Stability against breakup of t d K⁻ K⁻ K⁻

Five point charges move in continuous three-dimensional space, with H = Σ pᵢ²/2mᵢ + Σᵢ<ⱼ qᵢqⱼ/rᵢⱼ and ħ = 1. Particles 1 to 5 are t, d, K⁻, K⁻, K⁻, with charges +1, +1, −1, −1, −1 and masses 26.58, 17.75, 4.672, 4.672, 4.672 in muon masses, so that energies are in muonic hartree. Only Coulomb forces act, and nothing decays. E is the bottom of the spectrum, at zero total momentum. No exclusion principle is imposed, as if identical particles were bosons or all had different internal states. Labels such as 13 name groups of particles. Is there a bound state, and by how much?

All bounds are rounded outwards (lower ones down, upper ones up). Percentages come from the printed numbers and, except the first trial function's, are rounded down.

By the HVZ theorem the continuum starts at the lowest breakup into two fragments. A trial energy proves binding only against lower bounds on those. A fragment with no attraction counts as 0, and a pair with attraction −g/r and ν = 1/mᵢ + 1/mⱼ has −g²/(2ν). Triples are bounded below by a verified local energy (Barta) or by their pairs, and quadruples by a splitting into triples or by H₂'s clamped-nuclei curve. Upper bounds come from Gaussians or from their own breakups. Rounded outwards:
13 (t K⁻), 14, 15: g = 1, ν = 1/26.58 + 1/4.672, energy [−1.9868, −1.9867]
23 (d K⁻), 24, 25: g = 1, ν = 1/17.75 + 1/4.672, energy [−1.8493, −1.8492]
123 (t d K⁻), 124, 125: [−2.0868, −2.0782], at least 4.6% below its pair 13
134 (t K⁻ K⁻), 135, 145: [−2.0946, −2.0824], at least 4.8% below its pair 13
234 (d K⁻ K⁻), 235, 245: [−1.9461, −1.9352], at least 4.6% below its pair 23
1234 (t d K⁻ K⁻), 1235, 1245: [−4.3763, −4.0469]
1345 (t K⁻ K⁻ K⁻): [−2.9849, −2.0824]
2345 (d K⁻ K⁻ K⁻): [−2.7780, −1.9352]

The breakups, up to symmetry, are:
fragments | their charges | energy
1234 + 5 | 0, −1 | [−4.3763, −4.0469]
134 + 25 | −1, 0 | [−3.9439, −3.9316]
234 + 15 | −1, 0 | [−3.9329, −3.9219]
1345 + 2 | −2, +1 | [−2.9849, −2.0824]
123 + 45 | +1, −2 | [−2.0868, −2.0782]
2345 + 1 | −2, +1 | [−2.7780, −1.9352]
345 + 12 | −3, +2 | 0
The lowest is 1234 + 5.

A first trial function is exp(−Σ aᵢⱼrᵢⱼ²), with a₁₃ = a₁₄ = a₁₅ = 1.2, a₂₃ = a₂₄ = a₂₅ = 1.1 and the rest zero. Its kinetic energy is (3/2)Σaν ≈ (3/2)(3 × 1.2 × 0.2517 + 3 × 1.1 × 0.2704) ≈ 2.70. Each ⟨1/r⟩ is √(8/(πΩ)), where Ω is the pair's resistance in a network of conductances aᵢⱼ: Ω₁₂ = 0.5808, Ω₁₃ = Ω₁₄ = Ω₁₅ = 0.5676, Ω₂₃ = Ω₂₄ = Ω₂₅ = 0.5929, Ω₃₄ = Ω₃₅ = Ω₄₅ = 0.8696. The potential energy is 2.094 − 3 × 2.118 − 3 × 2.072 + 3 × 1.711 ≈ −5.34. The total, about −2.64, is 40% short of −4.3763.

Sums of such Gaussians, symmetrized and with every aᵢⱼ locally optimized as a random search adds terms, under a growing cap on their widths, give in ball arithmetic the upper bounds U. Margins are relative, and rounded down.
Gaussians | U | margin below −4.3763 | below −4.0469 (no proof) | seconds
1 | −3.56 | −18.7% | −12.1% | 0.07
4 | −4.12 | −5.86% | 1.80% | 0.2
12 | −4.31 | −1.52% | 6.50% | 1.4
35 | −4.3668 | −0.218% | 7.90% | 4.2
100 | −4.3774 | 0.0251% | 8.16% | 13
300 | −4.3789 | 0.0594% | 8.20% | 66

U first passes −4.3763 with 100 Gaussians. The system is bound, by at least 0.00260. A separate splitting of H into triples gives E ≥ −7.400, so the binding energy is at most 3.36.

In the last trial state (⟨1/r⟩ is rounded so as to raise the energy, and ⟨r⟩ is uncertified):
pairs | qᵢqⱼ | ⟨1/r⟩ | ⟨r⟩ | ⟨r⟩ of the pair alone
12 | +1 | 2.0679 | 0.586 | –
13, 14, 15 | −1 | 2.6294 | 0.606 | 0.377
23, 24, 25 | −1 | 2.5183 | 0.623 | 0.406
34, 35, 45 | +1 | 1.5392 | 0.855 | –